The minimal polynomial of six Majorana fermions with six couplings

The γᵢ are Hermitian, with γᵢγⱼ + γⱼγᵢ = 2δᵢⱼ, and act on 8 states, of both fermion parities. A string is a Hermitian product such as iγ₁γ₂, and squares to 1. Without writing a matrix, find the lowest eigenvalue E₀ of
  (a) H = iγ₁γ₃ + iγ₅γ₆ − γ₁γ₂γ₄γ₅ − γ₁γ₃γ₄γ₆ − γ₂γ₃γ₄γ₆ + γ₂γ₃γ₅γ₆
  (b) H = 4iγ₁γ₃ − 3iγ₅γ₆ − γ₁γ₂γ₄γ₅ + 4γ₁γ₃γ₄γ₆ − 3γ₂γ₃γ₄γ₆ + 2γ₂γ₃γ₅γ₆
  (c) H = iγ₁γ₃ + iγ₅γ₆ − γ₁γ₂γ₄γ₅ − γ₁γ₃γ₄γ₆ − γ₂γ₃γ₄γ₆ − γ₂γ₃γ₅γ₆

Bounds are rounded outwards (lower ones down, upper ones up). Percentages come from the rounded numbers as printed, and are rounded up.

(a) In H², only commuting pairs leave cross terms:
  2(iγ₁γ₃)(iγ₅γ₆) = −2γ₁γ₃γ₅γ₆
  2(iγ₁γ₃)(−γ₁γ₃γ₄γ₆) = 2iγ₄γ₆
  2(iγ₅γ₆)(γ₂γ₃γ₅γ₆) = −2iγ₂γ₃
  2(−γ₁γ₂γ₄γ₅)(−γ₁γ₃γ₄γ₆) = 2γ₂γ₃γ₅γ₆
  2(−γ₁γ₂γ₄γ₅)(−γ₂γ₃γ₄γ₆) = −2γ₁γ₃γ₅γ₆
  2(−γ₁γ₂γ₄γ₅)(γ₂γ₃γ₅γ₆) = −2γ₁γ₃γ₄γ₆
  2(−γ₁γ₃γ₄γ₆)(γ₂γ₃γ₅γ₆) = −2γ₁γ₂γ₄γ₅
Multiplying on,
  H² = 6 − 4γ₁γ₃γ₅γ₆ + 2iγ₄γ₆ − 2iγ₂γ₃ + 2γ₂γ₃γ₅γ₆ − 2γ₁γ₃γ₄γ₆ − 2γ₁γ₂γ₄γ₅
  H³ = 6 + 12iγ₁γ₃ + 12iγ₅γ₆ − 14γ₁γ₂γ₄γ₅ − 12γ₁γ₃γ₄γ₆ − 10γ₂γ₃γ₄γ₆ + 12γ₂γ₃γ₅γ₆ − 2γ₁γ₃γ₅γ₆
  H⁴ = 72 − 48γ₁γ₃γ₅γ₆ + 24iγ₄γ₆ − 24iγ₂γ₃ + 32γ₂γ₃γ₅γ₆ − 32γ₁γ₃γ₄γ₆ − 32γ₁γ₂γ₄γ₅ + 8iγ₁γ₃ + 8iγ₅γ₆ − 8γ₂γ₃γ₄γ₆

Try H⁴ = a + bH + cH² + dH³. Four of the coefficients require
  iγ₄γ₆: 2c = 24
  iγ₁γ₃: b + 12d = 8
  γ₂γ₃γ₄γ₆: −b − 10d = −8
  constant: a + 6c + 6d = 72
The only solution is a = 0, b = 8, c = 12, d = 0, and it fits every string. No lower degree works, so the eigenvalues are exactly the roots of x⁴ − 12x² − 8x = x(x³ − 12x − 8). At x = −3.07 − u, x³ − 12x − 8 is −(u³ + 9.21u² + 16.2747u + 0.0944…), which has no zero for u ≥ 0, and at x = −3.06 it has the other sign, about 0.067. The factor x vanishes at 0. So the lowest root lies between −3.07 and −3.06.

For comparison, start from the uniform mixture with iγ₁γ₃ = iγ₅γ₆ = −1. With c = cos θ and s = sin θ, U = exp(iθG/2) has U†PU = cP + i·sPG if P anticommutes with G. Apply U in turn for
  G = γ₁γ₂γ₄γ₆, c₁ = 21/29, s₁ = −20/29
  G = γ₁γ₂γ₅γ₆, c₂ = 15/17, s₂ = 8/17
Only products of the fixed strings have nonzero means in the starting state, so ⟨iγ₁γ₃⟩ = −c₁c₂ = −315/493, ⟨iγ₅γ₆⟩ = −c₁ = −21/29, ⟨γ₁γ₂γ₄γ₅⟩ = −s₁c₂ = 300/493, ⟨γ₁γ₃γ₄γ₆⟩ = 0, ⟨γ₂γ₃γ₄γ₆⟩ = −s₁ = 20/29, ⟨γ₂γ₃γ₅γ₆⟩ = −c₁s₂ = −168/493. This gives ⟨H⟩ = −315/493 − 21/29 − 300/493 − 20/29 − 168/493 = −1480/493 ≤ −3.0020. So −3.07 ≤ E₀ ≤ −3.06, and that state misses at most 2.3% of E₀.

(b) The cross terms are
  2(4iγ₁γ₃)(−3iγ₅γ₆) = 24γ₁γ₃γ₅γ₆
  2(4iγ₁γ₃)(4γ₁γ₃γ₄γ₆) = −32iγ₄γ₆
  2(−3iγ₅γ₆)(2γ₂γ₃γ₅γ₆) = 12iγ₂γ₃
  2(−γ₁γ₂γ₄γ₅)(4γ₁γ₃γ₄γ₆) = −8γ₂γ₃γ₅γ₆
  2(−γ₁γ₂γ₄γ₅)(−3γ₂γ₃γ₄γ₆) = −6γ₁γ₃γ₅γ₆
  2(−γ₁γ₂γ₄γ₅)(2γ₂γ₃γ₅γ₆) = −4γ₁γ₃γ₄γ₆
  2(4γ₁γ₃γ₄γ₆)(2γ₂γ₃γ₅γ₆) = 16γ₁γ₂γ₄γ₅
Multiplying on,
  H² = 55 + 18γ₁γ₃γ₅γ₆ − 32iγ₄γ₆ + 12iγ₂γ₃ − 8γ₂γ₃γ₅γ₆ − 4γ₁γ₃γ₄γ₆ + 16γ₁γ₂γ₄γ₅
  H³ = −48 + 402iγ₁γ₃ − 261iγ₅γ₆ − 41γ₁γ₂γ₄γ₅ + 388γ₁γ₃γ₄γ₆ − 147γ₂γ₃γ₄γ₆ + 214γ₂γ₃γ₅γ₆ − 120iγ₂γ₃ + 52iγ₄γ₆ + 48γ₁γ₃γ₅γ₆
  H⁴ = 4853 + 1980γ₁γ₃γ₅γ₆ − 3520iγ₄γ₆ + 1320iγ₂γ₃ − 1008γ₂γ₃γ₅γ₆ − 696γ₁γ₃γ₄γ₆ + 1824γ₁γ₂γ₄γ₅ + 192iγ₅γ₆ − 256iγ₁γ₃ + 192γ₂γ₃γ₄γ₆

Try H⁴ = a + bH + cH² + dH³. Four of the coefficients require
  iγ₁γ₃: 4b + 402d = −256
  iγ₅γ₆: −3b − 261d = 192
  γ₁γ₃γ₅γ₆: 18c + 48d = 1980
  constant: a + 55c − 48d = 4853
The only solution is a = −1197, b = −64, c = 110, d = 0, which fits every string and gives x⁴ − 110x² + 64x + 1197. At x = −10.24 − u, it is u⁴ + 40.96u³ + 519.1456u² + 1978.16…u + 2.42…, and at x = −10.23 it is about −17.31. So the lowest root lies between −10.24 and −10.23.

For comparison, start from the uniform mixture with iγ₁γ₃ = iγ₄γ₆ = −1. Apply U in turn for
  G = γ₂γ₃γ₄γ₅, c₁ = 4/5, s₁ = 3/5
  G = γ₁γ₂γ₄γ₆, c₂ = 15/17, s₂ = −8/17
  G = γ₁γ₃γ₄γ₅, c₃ = 40/41, s₃ = −9/41
Then ⟨iγ₁γ₃⟩ = −c₁c₂ = −12/17, ⟨iγ₅γ₆⟩ = −s₁s₂c₃ − c₂s₃ = 327/697, ⟨γ₁γ₂γ₄γ₅⟩ = s₁c₂c₃ − s₂s₃ = 288/697, ⟨γ₁γ₃γ₄γ₆⟩ = −c₂c₃ + s₁s₂s₃ = −2784/3485, ⟨γ₂γ₃γ₄γ₆⟩ = −c₁s₂ = 32/85, ⟨γ₂γ₃γ₅γ₆⟩ = −s₁ = −3/5. This gives ⟨H⟩ = 4·(−12/17) − 3·(327/697) − 288/697 + 4·(−2784/3485) − 3·(32/85) + 2·(−3/5) ≤ −10.1690. So −10.24 ≤ E₀ ≤ −10.23, and that state misses at most 0.70% of E₀.

(c) The cross terms are
  2(iγ₁γ₃)(iγ₅γ₆) = −2γ₁γ₃γ₅γ₆
  2(iγ₁γ₃)(−γ₁γ₃γ₄γ₆) = 2iγ₄γ₆
  2(iγ₅γ₆)(−γ₂γ₃γ₅γ₆) = 2iγ₂γ₃
  2(−γ₁γ₂γ₄γ₅)(−γ₁γ₃γ₄γ₆) = 2γ₂γ₃γ₅γ₆
  2(−γ₁γ₂γ₄γ₅)(−γ₂γ₃γ₄γ₆) = −2γ₁γ₃γ₅γ₆
  2(−γ₁γ₂γ₄γ₅)(−γ₂γ₃γ₅γ₆) = 2γ₁γ₃γ₄γ₆
  2(−γ₁γ₃γ₄γ₆)(−γ₂γ₃γ₅γ₆) = 2γ₁γ₂γ₄γ₅
Multiplying on,
  H² = 6 − 4γ₁γ₃γ₅γ₆ + 2iγ₄γ₆ + 2iγ₂γ₃ + 2γ₂γ₃γ₅γ₆ + 2γ₁γ₃γ₄γ₆ + 2γ₁γ₂γ₄γ₅
  H³ = −6 + 12iγ₁γ₃ + 12iγ₅γ₆ − 14γ₁γ₂γ₄γ₅ − 12γ₁γ₃γ₄γ₆ − 10γ₂γ₃γ₄γ₆ − 12γ₂γ₃γ₅γ₆ + 2γ₁γ₃γ₅γ₆
  H⁴ = 72 − 48γ₁γ₃γ₅γ₆ + 24iγ₄γ₆ + 24iγ₂γ₃ + 32γ₂γ₃γ₅γ₆ + 32γ₁γ₃γ₄γ₆ + 32γ₁γ₂γ₄γ₅ − 8iγ₁γ₃ − 8iγ₅γ₆ + 8γ₂γ₃γ₄γ₆

Try H⁴ = a + bH + cH² + dH³. Four of the coefficients require
  iγ₄γ₆: 2c = 24
  iγ₁γ₃: b + 12d = −8
  γ₂γ₃γ₄γ₆: −b − 10d = 8
  constant: a + 6c − 6d = 72
The only solution is a = 0, b = −8, c = 12, d = 0, which fits every string and gives x⁴ − 12x² + 8x = x(x³ − 12x + 8). At x = −3.76 − u, x³ − 12x + 8 is −(u³ + 11.28u² + 30.4128u + 0.0373…), and at x = −3.75 it is about 0.27. The factor x vanishes at 0. So the lowest root lies between −3.76 and −3.75.

For comparison, start from the uniform mixture with γ₁γ₂γ₄γ₅ = γ₂γ₃γ₄γ₆ = 1. Apply U in turn for
  G = iγ₄γ₅, c₁ = 3/5, s₁ = 4/5
  G = γ₂γ₃γ₄γ₅, c₂ = 4/5, s₂ = −3/5
Then ⟨iγ₁γ₃⟩ = s₂ = −3/5, ⟨iγ₅γ₆⟩ = c₁s₂ = −9/25, ⟨γ₁γ₂γ₄γ₅⟩ = c₂ = 4/5, ⟨γ₁γ₃γ₄γ₆⟩ = s₁ = 4/5, ⟨γ₂γ₃γ₄γ₆⟩ = c₁c₂ = 12/25, ⟨γ₂γ₃γ₅γ₆⟩ = s₁c₂ = 16/25. This gives ⟨H⟩ = −3/5 − 9/25 − 4/5 − 4/5 − 12/25 − 16/25 = −3.68. So −3.76 ≤ E₀ ≤ −3.75, and that state misses at most 2.2% of E₀.